A local average in the repulsive lattice gas on a three-dimensional net with coordination 3 and 4

The infinite net has sites A, B, C and D in each cell (x,y,z). The bonds are A–B, A–B(0,1,0), A–D(0,0,−1), B–C(−1,0,0), B–D, C–D, C–D(0,−1,0) and their translates, where a bare letter means cell 0. Each site holds n = 0 or 1 particles. The Boltzmann weight has a factor (1/6)^(nᵢnⱼ) for each bond and (1/2)^nᵢ for each site. Bound ⟨nᵢ⟩ on site B, averaged over the lattice's symmetries, in any periodic Gibbs state.

Bounds are rounded outwards (lower ones down, upper ones up), and the gaps between them come from the printed numbers.

Averaging over lattice symmetries keeps a state Gibbs. In a Gibbs state any finite set of free sites has Boltzmann probabilities given its boundary (the Dobrushin–Lanford–Ruelle equations), but the boundary's distribution is unknown. So any quantity's average lies between its least and greatest conditional mean, and terms that average to zero by symmetry may be added to it first. The tables give these conditional means, with one boundary state for each distinct row of means, and in each ⟨X⟩ is the wanted average.

Let site 0 = B be free, with the boundary 1 = A, 2 = A(0,−1,0), 3 = C(−1,0,0), 4 = D. Take X = n₀ and Y = n₄. By symmetry ⟨X⟩ = ⟨Y⟩.
boundary | odds 0:1 | X | Y | X − (1/5)(X − Y)
0000 | 2:1 | 1/3 | 0 | 4/15
0001 | 12:1 | 1/13 | 1 | 0.262
0010 | 12:1 | 1/13 | 0 | 0.062
0011 | 72:1 | 1/73 | 1 | 0.211
0110 | 72:1 | 1/73 | 0 | 0.011
0111 | 432:1 | 1/433 | 1 | 0.202
1110 | 432:1 | 1/433 | 0 | 0.002
1111 | 2592:1 | 1/2593 | 1 | 0.200
X is least at 1111, so ⟨X⟩ ≥ 1/2593. X − (1/5)(X − Y) is greatest at 0000, so ⟨X⟩ ≤ 4/15.

Let sites 0 = D(0,0,−1) and 1 = A be free, with the boundary 2 = B(0,0,−1), 3 = C(0,0,−1), 4 = C(0,1,−1), 5 = B, 6 = B(0,1,0). Take X = n₀, Y = n₂, V = n₁ and W = (n₃ + n₄)/2. By symmetry ⟨X⟩ = ⟨Y⟩ and ⟨V⟩ = ⟨W⟩.
boundary | odds 00:01:10:11 | X | Y | V | W | X − (3/16)(X − Y) − (3/8)(V − W) | X − (1/5)(X − Y) − (1/16)(V − W)
00000 | 24:12:12:1 | 13/49 | 0 | 13/49 | 0 | 0.116 | 0.196
00001 | 144:12:72:1 | 73/229 | 0 | 13/229 | 0 | 0.238 | 0.251
00011 | 864:12:432:1 | 0.33079 | 0 | 13/1309 | 0 | 0.265 | 0.26401
00100 | 144:72:12:1 | 13/229 | 0 | 73/229 | 1/2 | 209/1832 | 0.057
00101 | 864:72:72:1 | 73/1009 | 0 | 73/1009 | 1/2 | 0.219 | 0.085
00111 | 5184:72:432:1 | 0.0761 | 0 | 73/5689 | 1/2 | 0.245 | 0.091
01100 | 864:432:12:1 | 13/1309 | 0 | 0.331 | 1 | 0.259 | 0.050
01101 | 5184:432:72:1 | 73/5689 | 0 | 0.076 | 1 | 0.357 | 0.068
01111 | 31104:432:432:1 | 0.0135 | 0 | 0.0135 | 1 | 0.381 | 0.072
10000 | 144:72:12:1 | 13/229 | 1 | 73/229 | 0 | 209/1832 | 0.225
10001 | 864:72:72:1 | 73/1009 | 1 | 73/1009 | 0 | 0.219 | 0.253
10011 | 5184:72:432:1 | 0.0761 | 1 | 73/5689 | 0 | 0.245 | 0.260
10100 | 864:432:12:1 | 13/1309 | 1 | 0.331 | 1/2 | 0.259 | 0.219
10101 | 5184:432:72:1 | 73/5689 | 1 | 0.076 | 1/2 | 0.357 | 0.237
10111 | 31104:432:432:1 | 0.0135 | 1 | 0.0135 | 1/2 | 0.381 | 0.241
11100 | 5184:2592:12:1 | 13/7789 | 1 | 0.333 | 1 | 0.439 | 0.243
11101 | 31104:2592:72:1 | 0.002 | 1 | 0.077 | 1 | 0.535 | 0.259
11111 | 186624:2592:432:1 | 0.002 | 1 | 0.014 | 1 | 0.559 | 0.263
X − (3/16)(X − Y) − (3/8)(V − W) is least at 00100 and 10000, so ⟨X⟩ ≥ 209/1832. X − (1/5)(X − Y) − (1/16)(V − W) is greatest at 00011, so ⟨X⟩ ≤ 0.2641.

Let sites 0 = A, 1 = A(0,1,0) and 2 = B(0,1,0) be free, with the boundary 3 = B, 4 = D(0,0,−1), 5 = B(0,2,0), 6 = D(0,1,−1), 7 = C(−1,1,0), 8 = D(0,1,0). Take X = n₂, Y = n₈, V = (n₀ + n₁)/2 and W = n₇. By symmetry ⟨X⟩ = ⟨Y⟩ and ⟨V⟩ = ⟨W⟩.
boundary | X | Y | V | W | X − (4/27)(X − Y) − (4/27)(V − W) | X − (1/5)(X − Y) − (1/19)(V − W)
000000 | 169/817 | 0 | 229/817 | 0 | 0.13468 | 0.151
000001 | 0.0417 | 1 | 0.3227 | 0 | 0.136 | 0.216
000010 | 0.042 | 0 | 0.323 | 1 | 0.136 | 0.069
000011 | 0.007 | 1 | 0.331 | 1 | 0.253 | 0.241
000100 | 73/289 | 0 | 0.165 | 0 | 0.191 | 0.193
000101 | 73/1369 | 1 | 0.197 | 0 | 0.164 | 0.232
000110 | 73/1369 | 0 | 0.197 | 1 | 0.164 | 0.085
000111 | 73/7849 | 1 | 0.204 | 1 | 0.274 | 0.249
001100 | 0.263 | 0 | 0.138 | 0 | 0.204 | 0.203
001101 | 0.056 | 1 | 0.166 | 0 | 0.171 | 0.236
001110 | 0.056 | 0 | 0.166 | 1 | 0.171 | 0.089
001111 | 0.0098 | 1 | 0.1722 | 1 | 0.279 | 0.251
010100 | 0.305 | 0 | 0.058 | 0 | 0.251 | 0.241
010101 | 0.068 | 1 | 0.073 | 0 | 0.195 | 0.251
010110 | 0.068 | 0 | 0.073 | 1 | 0.195 | 0.103
010111 | 0.012 | 1 | 0.076 | 1 | 0.295 | 0.258
011100 | 0.316 | 0 | 0.034 | 0 | 0.264 | 0.251
011101 | 0.072 | 1 | 0.043 | 0 | 0.203 | 0.255
011110 | 0.072 | 0 | 0.043 | 1 | 0.203 | 0.108
011111 | 0.0127 | 1 | 0.0448 | 1 | 0.300 | 0.260
111100 | 0.328 | 0 | 0.010 | 0 | 0.278 | 0.262
111101 | 0.0753 | 1 | 0.0128 | 0 | 0.210 | 0.260
111110 | 0.075 | 0 | 0.013 | 1 | 0.210 | 0.112
111111 | 0.01339 | 1 | 0.01355 | 1 | 0.306 | 0.26263
X − (4/27)(X − Y) − (4/27)(V − W) is least at 000000, so ⟨X⟩ ≥ 0.1346. X − (1/5)(X − Y) − (1/19)(V − W) is greatest at 111111, so ⟨X⟩ ≤ 0.2627.

Using every such identity gives a linear program for the boundary states' probabilities. Each row below adds one set of free sites, which replaces any that it contains. Gaps are relative to |⟨nᵢ⟩|, which is 0.170 at the last row's midpoint.
region added | unknowns | ⟨nᵢ⟩ ≥ | ⟨nᵢ⟩ ≤ | gap | time
each single site | 18 | 0.150 | 0.247 | 57% | 0.02 s
D(0,0,−1), A | 20 | 0.153 | 0.212 | 35% | <0.01 s
A, B | 52 | 0.155 | 0.179 | 14% | 0.02 s
B, D | 76 | 0.155 | 0.179 | 14% | 0.04 s
A, A(0,1,0), B(0,1,0) | 84 | 0.157 | 0.178 | 12% | 0.03 s
C(−1,0,0), A, B | 128 | 0.159 | 0.178 | 11% | 0.06 s
A, C(−1,1,0), A(0,1,0), B(0,1,0) | 96 | 0.159 | 0.178 | 11% | 0.03 s
C(−1,0,0), A, B, C(−1,1,0), B(0,1,0) | 240 | 0.162 | 0.176 | 8.2% | 0.1 s
D(0,0,−1), C(0,1,−1), D(0,1,−1), A, A(0,1,0), B(0,1,0) | 384 | 0.1674 | 0.1749 | 4.4% | 0.3 s
D(0,0,−1), C(0,1,−1), D(0,1,−1), A, C(−1,1,0), A(0,1,0), B(0,1,0) | 568 | 0.1678 | 0.1724 | 2.7% | 0.7 s

In row 8, the range is [0.030, 0.326] from one region and its own symmetries alone, [0.156, 0.184] with identities between single sites and [0.162, 0.176] with those between pairs. The largest shifts, in total variation, that each neighbour alone can cause in a site's distribution sum to as much as 4×10/39 ≈ 1.03, so Dobrushin's criterion does not apply. With the weight (1/6)^(nᵢnⱼ) changed to w^(nᵢnⱼ), row 8 gives [0.143, 0.165] at w = 1/20, [0.151, 0.169] at w = 1/10, [0.175, 0.185] at w = 1/4 and [0.200, 0.205] at w = 2/5.